³⁴S in the d5/2–s1/2–d3/2 shell model with a surface delta force

³⁴S is modelled as eight protons and ten neutrons outside an inert ¹⁶O core, in the finite basis of the orbits 0d5/2, 1s1/2 and 0d3/2 at ε = 0, 0.9 and 5.1 MeV. They interact only through the surface delta force −4πA δ(Ω₁₂), with all radial integrals set to 1 and A = 0.7 MeV for pairs of isospin 0 and 1 MeV for isospin 1. Bound the ground-state energy E, the lowest of 4,206 levels.

After allowing for any numerical error, bounds are rounded outwards (lower ones down, upper ones up). Gaps come from the printed numbers, and each set of other percentages is rounded to sum to 100%, counting any unlisted rest.

Diagonal elements of the interaction V, in MeV:
d5/2–d5/2, J = 0…5: −3.00, −1.14, −0.69, −0.64, −0.29, −1.00
d5/2–s1/2, J = 2, 3: −0.56, −1.40 (T = 0) and −1.20, 0 (T = 1)
d5/2–d3/2, J = 1…4: −2.52, −1.00, −0.52, −1.00 (T = 0) and 0, −0.34, 0, −1.14 (T = 1)
s1/2–s1/2, J = 0, 1: −1.00, −0.70
s1/2–d3/2, J = 1, 2: −1.40, −0.84 (T = 0) and 0, −0.80 (T = 1)
d3/2–d3/2, J = 0…3: −2.00, −0.84, −0.40, −0.84
Between J = 0 pairs in d5/2, s1/2, d3/2, V ≈ [−3.00, −1.73, −2.45; −1.73, −1.00, −1.41; −2.45, −1.41, −2.00].

Average over all determinants of protons (d5/2)⁶ (s1/2)², neutrons (d5/2)⁶ (s1/2)² (d3/2)². Pair counts times means of the unrounded V, isospin 0 then 1, are 21·(−0.900) + 45·(−0.600) for d5/2–d5/2, 12·(−1.050) + 36·(−0.500) for d5/2–s1/2, 6·(−1.050) + 18·(−0.500) for d5/2–d3/2, 3·(−0.700) + 3·(−1.000) for s1/2–s1/2, 2·(−1.050) + 6·(−0.500) for s1/2–d3/2 and 1·(−0.667) for d3/2–d3/2. With Σε = 13.8, this centroid gives E ≤ −88.86.

H is the sum over 153 pairs of V + (ε₁ + ε₂)/17, whose lowest eigenvalues, with their (J, T), are at least −5.795 (0, 1), −3.989 (1, 0), −3.240 (2, 1), −2.324 (3, 0), −2.146 (2, 0), −2.029 (1, 0) and −1.201 (4, 1). So E ≥ 153·(−5.795) ≥ −886.64. By Yang's bound one pair state holds at most 18·8/(2·24) = 3 pairs, so filling the multiplets gives E ≥ 9·(−5.795) + 9·(−3.989) + 45·(−3.240) + 21·(−2.324) + 15·(−2.146) + 9·(−2.029) + 45·(−1.201) ≥ −387.16.

Minimizing ⟨H⟩ over two-body density matrices that obey necessary conditions gives a lower bound. Coupled to good angular momentum, the matrix has 63 entries, with ⟨T²⟩ ≥ 2. D, Q and G require ⟨O†O⟩ ≥ 0 for O = aa, a†a† and a†a, and T1 and T2 require ⟨O†O + OO†⟩ ≥ 0 for a†a†a† and a†a†a, in blocks labelled by the rank and isospin of O. Where a row's optimum clearly violates a block not yet imposed, one is named. The last row gives up isospin averaging, to fix exactly Z = 8 valence protons.
conditions | blocks, largest size | E ≥ | gap | violated eigenvalue | time
D | 10, 5 | −886.55 | 13919% | G(1, 0): −13 | 30 ms
DQ | 20, 5 | −150.84 | 989% | G(1, 0): −1.5 | 40 ms
DG | 22, 8 | −100.28 | 101% | Q(2, 0): −0.15 | 70 ms
DQG | 32, 8 | −98.37 | 67% | T2(3/2, 1/2): −0.13 | 80 ms
+T1 | 45, 22 | −98.26 | 65% | T2(3/2, 1/2): −0.11 | 0.2 s
+T2 | 60, 66 | −96.06 | 27% | – | 0.9 s
+sharp Z | 64, 130 | −95.06 | 9.0% | – | 15 s
From above, Hartree–Fock (0.1 s) gives −89.84 and diagonalization (4,206 states, 0.6 s) gives −94.55. So −95.06 ≤ E ≤ −94.55 MeV, with the lower bound from the +sharp Z row, whose own certificate isn't printed. Gaps to that upper bound are shares of 5.69 MeV, the trial state's gain below the centroid.

In the trial state, the DQG certificate's squares make up its gap of 3.82 MeV (G 66%, Q 34%). Of its 12 G blocks, these matter most. Listed, from unrounded values, are the lowest eigenvalue at the DQ optimum, the MeV lost if the block is dropped, its squares' value in the trial state, and the main transitions in its leading square.
block | eigenvalue | loss | value | transitions
(1, 0) | −1.49 | 9.4 | 0.27 | 86% d5/2→d5/2, 6% d3/2→d3/2, 5% s1/2→s1/2
(2, 0) | −1.09 | 1.4 | 0.43 | 42% d3/2→d5/2, 16% d3/2→s1/2, 14% s1/2→d5/2
(3, 0) | −1.49 | 1.0 | 0.34 | 70% d5/2→d5/2, 16% s1/2→d5/2, 8% d5/2→s1/2
(1, 1) | −0.25 | 0.80 | 1.12 | 42% d3/2→d5/2, 31% d5/2→d5/2, 16% s1/2→s1/2
(2, 1) | −0.18 | 0.19 | 0.33 | 32% s1/2→d5/2, 31% d3/2→s1/2, 25% d3/2→d5/2
(4, 0) | −1.03 | 0.0068 | 0.04 | 82% d3/2→d5/2, 18% d5/2→d3/2

The orbits' occupations (uncertified), and the number of pairs in the fullest J = 0 isotriplet, with I the total spin:
optimum | d5/2 | s1/2 | d3/2 | pairs | ⟨I²⟩
DQ | 9.79 | 3.18 | 5.03 | 16.34 | −124.4
DQG | 10.76 | 3.35 | 3.88 | 3.78 | 0.0
+T1 | 10.60 | 3.36 | 4.04 | 3.80 | 0.0
+T2 | 11.04 | 3.50 | 3.46 | 3.33 | 0.8
Hartree–Fock | 11.87 | 3.80 | 2.33 | 2.94 | 5.4
diagonalization | 11.32 | 3.61 | 3.07 | 3.30 | 0

With ⟨H⟩ ≤ −94.55 added, the last rung proves that the lowest state has, on average, 10.62 to 11.65 nucleons in d5/2, 3.07 to 3.86 in s1/2 and 2.63 to 4.02 in d3/2. So d5/2 holds at least 0.35 fewer than the 12 of simple filling.